Young-diagram inequalities for the SU(4) diamond chain with bonds between its nodes

For each n ∈ ℤ, the sites aₙ, bₙ and cₙ have four states (colours), P swaps two sites, and

H = Σₙ [2 [P(aₙ, bₙ) + P(aₙ, cₙ) + P(bₙ, aₙ₊₁) + P(cₙ, aₙ₊₁)] + P(bₙ, cₙ) + P(aₙ, aₙ₊₁)].

Bound the ground-state energy per cell, e, in exact rationals.

Bounds and percentage ranges are rounded outwards (lower ends down, upper ends up), but values after ≈ are rounded to the nearest. The gap and percentages come from the printed bounds.

Averaged over n, let x = ⟨P(aₙ, bₙ) + P(aₙ, cₙ) + P(bₙ, aₙ₊₁) + P(cₙ, aₙ₊₁)⟩/4, y = ⟨P(bₙ, cₙ)⟩ and z = ⟨P(aₙ, aₙ₊₁)⟩, so that e = 8x + y + z. A block here is two groups of sites, with one coupling inside each and one between them. The sum P(A) of all swaps in a group equals Σ(column − row) over the boxes of its Young diagram, which has at most four rows and is written by row lengths. The swaps across are P(A; B) = P(A ∪ B) − P(A) − P(B), and α⊗β → γ gives the diagrams of A, B and A ∪ B. A block's lowest level, averaged over its images under the lattice's symmetries, is a linear inequality on the means, and a linear program combines these.

Single bonds give x ≥ −1, y ≥ −1 and z ≥ −1, so e ≥ −8 − 1 − 1 = −10. Such blocks of three or four gain nothing in x, y and z alone.

Blocks of five sites:
- P(b₁, c₁, b₂, c₂; a₂) is least for [211]⊗[1] → [2111], at −5 + 2 = −3, so x ≥ −3/4 (the last optimum had −1).
- P(a₁, b₁, c₁, a₃; a₂) is least for [211]⊗[1] → [2111], at −5 + 2 = −3, so x + z ≥ −3/2 (was −2).
Then e = 7x + (x + z) + y ≥ −21/4 − 3/2 − 1 = −31/4 = −7.75. An optimal point is x = −3/4, y = −1, z = −3/4.

Blocks of six sites:
- P(a₁, b₁, c₁, b₂, c₂; a₂) is least for [221]⊗[1] → [2211], at −5 + 2 = −3, tied with [311]⊗[1] → [3111], so 4x + z ≥ −3 (was −15/4).
Then e = 4x + (4x + z) + y ≥ −3 − 3 − 1 = −7. An optimal point is x = −3/4, y = −1, z = 0.

Bring in the uncoupled p = ⟨P(bₙ, cₙ₊₁) + P(cₙ, bₙ₊₁)⟩/2, q = ⟨P(bₙ, bₙ₊₁) + P(cₙ, cₙ₊₁)⟩/2 and r = ⟨P(aₙ, bₙ₊₁) + P(aₙ, cₙ₊₁) + P(bₙ, aₙ₊₂) + P(cₙ, aₙ₊₂)⟩/4, which must cancel in the end:
- 3P(a₁, b₂, c₂; b₁, c₁, a₂) + P(a₁, b₂, c₂) + 3P(b₁, c₁, a₂) is least for [21]⊗[111] → [2211], at 3(−5 − 0 + 3) + 0 + 3×(−3) = −15, tied with [21]⊗[21] → [2211] and [3]⊗[111] → [3111], so 18x + 4y + 3z + 6p + 6q + 2r ≥ −15.
- 2P(c₁, b₂; a₂) − P(c₁, b₂) is least for [11]⊗[1] → [111], at 2(−3 + 1) − (−1) = −3, tied with [2]⊗[1] → [21], so 4x − p ≥ −3.
- 2P(b₁, b₂; a₂) − P(b₁, b₂) is least for [11]⊗[1] → [111], at 2(−3 + 1) − (−1) = −3, tied with [2]⊗[1] → [21], so 4x − q ≥ −3.
- −2P(b₂, c₂; a₁) + P(b₂, c₂) is least for [11]⊗[1] → [21], at −2(0 + 1) + (−1) = −3, tied with [2]⊗[1] → [3], so y − 4r ≥ −3.
Then e = (2/27)(18x + 4y + 3z + 6p + 6q + 2r) + (7/9)(4x + z) + (4/9)(4x − p) + (4/9)(4x − q) + (2/3)y + (1/27)(y − 4r) ≥ −10/9 − 7/3 − 4/3 − 4/3 − 2/3 − 1/9 = −62/9 ≈ −6.8889. An optimal point is x = −13/18, y = −1, z = −1/9, p = 1/9, q = 1/9, r = 1/2.

All two-group blocks of up to six among seven consecutive sites (ordered a₁, b₁, c₁, a₂, …), with 9 unknowns, stay at −62/9. The uncoupled p, q and r were picked with hindsight, by trying subsets of the means in this program's certificate.

From above, take products of antisymmetrized blocks. A swap is −1 inside one, and between blocks its mean is the chance of equal colours. Periods of 1, 2, 3 and 4 cells were searched.
- Single sites, repeated every two cells: give colour 1 to a₁, colour 2 to b₁, b₂, colour 3 to c₁, c₂ and colour 4 to a₂. Then x = 0, y = 0 and z = 0, so e ≤ 0.
- Pairs, repeated every four cells: antisymmetrize a₁b₁ in colours {1, 2}, c₁a₂ in colours {3, 4}, b₂c₂ in colours {1, 2}, a₃b₃ in colours {3, 4}, c₃a₄ in colours {1, 2} and b₄c₄ in colours {3, 4}. Then x = (−4×1 + 12×0)/16 = −1/4, y = (2×0 − 2×1)/4 = −1/2 and z = (2×0 + 2×1/2)/4 = 1/4, so e ≤ −9/4 = −2.25.
- Up to four sites, repeated every four cells: antisymmetrize a₁b₁c₁a₂ in a singlet, b₂c₂a₃b₃ in a singlet and c₃a₄b₄c₄ in a singlet. Then x = (−10×1 + 6×1/4)/16 = −17/32, y = (−3×1 + 1/4)/4 = −11/16 and z = (−1 + 3×1/4)/4 = −1/16, so e ≤ −5.

Numerically, weighted clusters of 8 sites certify e ≥ −6.430 (1 s for the best cluster tried), and a matrix-product state of bond dimension 32 certifies e ≤ −5.984 (7 s). The gap between the rational bounds −62/9 and −5 is 1.89, about 22% of the best upper bound's depth below the infinite-temperature energy of 2.5. By the numerical bounds, the rational lower bound's own error is 24 to 48% of that gap.

The matrix-product state has x = −0.6105, y = −0.9991, z = −0.1014, p = 0.2348, q = 0.2350 and r = 0.3500 (uncertified). Its excess over −62/9, which includes its own error, is the sum of each inequality's slack times its multiplier:

inequality | slack | multiplier | product
18x + 4y + 3z + 6p + 6q + 2r ≥ −15 | 3.2292 | 2/27 | 0.2392
4x + z ≥ −3 | 0.4566 | 7/9 | 0.3551
4x − p ≥ −3 | 0.3232 | 4/9 | 0.1436
4x − q ≥ −3 | 0.3230 | 4/9 | 0.1436
y ≥ −1 | 0.0009 | 2/3 | 0.0006
y − 4r ≥ −3 | 0.6009 | 1/27 | 0.0223

These products, from the rounded means, add up to 0.9044.

With coupling J on the y and z bonds, e = 8x + Jy + Jz. Keep to coupled pairs. Other blocks then matter too:
- P(a₁, b₁, c₁, b₂, a₃; a₂) is least for [221]⊗[1] → [2211], at −5 + 2 = −3, tied with [311]⊗[1] → [3111], so 3x + 2z ≥ −3.

J | optimal x, y, z | e ≥
0 to 2 | −3/4, −1, 0 | −6 − J
2 to 16/3 | −3/5, −1, −3/5 | −24/5 − (8/5)J
16/3 to 8 | −1/3, −1, −1 | −8/3 − 2J